Building the Kantorovich potential of three atoms on 7 sites of a honeycomb lattice

A finite lattice model has three atoms, at most one per site. Along two unit vectors at 60°, the sites are A (4,0), B (2,1), C (4,1), D (2,2), E (3,2), F (0,3), G (1,3):

       A
    B   C
     D E
  F G

The soft-core pair energy 100/(1 + r⁶/27) is rounded to w = 96, 50, 30, 7, 4, 2, 1 at squared distances r² = 1, 3, 4, 7, 9, 12, 13. The mean occupations are ρ = A 0.5, B 0.5, C 0.2, D 0.4, E 0.35, F 0.55, G 0.5. A plan is a mixture of configurations (lists of occupied sites) with these means, and V is the least mean repulsion of any plan. No quantum state with these occupations has less.

The pair energies are
   B  C  D  E  F  G
A 50 96 30 50  1  4
B    30 96 50 30 50
C       50 96  2  7
D          96 50 96
E              7 50
F                96

Given any potential u on the sites, call a configuration's repulsion minus its sum of u its net energy. If c is the lowest of the 35 net energies, averaging gives V ≥ c + Σ u_i ρ_i. Start from the Hartree potential Σ_{j≠i} w_ij ρ_j, rounded: u = A 76, B 128, C 121, D 182, E 136, F 86, G 137. The lowest is BCG, with c = 87 − 128 − 121 − 137 = −299, so V ≥ −299 + 362.4 = 63.4.

If every lowest configuration has at most k atoms in a set S, but ρ(S) > k, raising u on S by δ gains δ(ρ(S) − k), until a fuller configuration ties. Each step scans many sets for an S with a large gain. It lists the configurations that are lowest, then one that ties with them soonest and its present net energy.
1. S = ABDEFG has ρ = 2.8 but gets 2 from BCG. ADG has 3 there, at 130 − 76 − 182 − 137 = −265, so δ = 34. Now u = (110, 162, 121, 216, 170, 120, 171), c = −367, V ≥ 90.6.
2. S = FG has ρ = 1.05 but gets 1 from ADG, BCG. EFG has 2 there, at 153 − 170 − 120 − 171 = −308, so δ = 59. Now u = (110, 162, 121, 216, 170, 179, 230), c = −426, V ≥ 93.55.
3. S = ABF has ρ = 1.55 but gets 1 from ADG, BCG, EFG. ADF has 2 there, at 81 − 110 − 216 − 179 = −424, so δ = 2. Now u = (112, 164, 121, 216, 170, 181, 230), c = −428, V ≥ 94.65.
4. S = ACE has ρ = 1.05 but gets 1 from ADF, ADG, BCG, BEF, EFG. AEG has 2 there, at 104 − 112 − 170 − 230 = −408, so δ = 20. Now u = (132, 164, 141, 216, 190, 181, 230), c = −448, V ≥ 95.65.
5. S = ABFG has ρ = 2.05 but gets 2 from ADF, ADG, AEG, BCG, BEF, EFG. AFG has 3 there, at 101 − 132 − 181 − 230 = −442, so δ = 6. Now u = (138, 170, 141, 216, 190, 187, 236), c = −460, V ≥ 95.95.

The lowest configurations can now be mixed into ρ, and such a plan attains the bound:
probability | configuration | repulsion | sum of u
0.3 | BEF | 50 + 30 + 7 = 87 | 547
0.2 | ADF | 30 + 1 + 50 = 81 | 541
0.2 | ADG | 30 + 4 + 96 = 130 | 590
0.2 | BCG | 30 + 50 + 7 = 87 | 547
0.05 | AEG | 50 + 4 + 50 = 104 | 564
0.05 | AFG | 1 + 4 + 96 = 101 | 561
Hence V = 0.3·87 + 0.2·81 + 0.2·130 + 0.2·87 + 0.05·104 + 0.05·101 = 95.95, which is 85.65 below the mean field, Σ_{i<j} w_ij ρ_i ρ_j ≈ 181.6. Relative to that 85.65, the gap was 38% initially, 6.2% after step 1, 1.5% after step 3 and 0.35% after step 4.

Other starting points would have given:
trial potential | u, rounded | lowest | V ≥ | gap
zero | 0, 0, 0, 0, 0, 0, 0 | AEF | 58 | 44%
the Fermi–Amaldi potential, 2/3 of Σ_{j≠i} w_ij ρ_j | 51, 86, 81, 121, 91, 58, 91 | BCG | 71.35 | 29%
the potential of ρ less the one unit of charge nearest the site (its own first) | 42, 85, 44, 125, 76, 43, 89 | BCG | 86.05 | 12%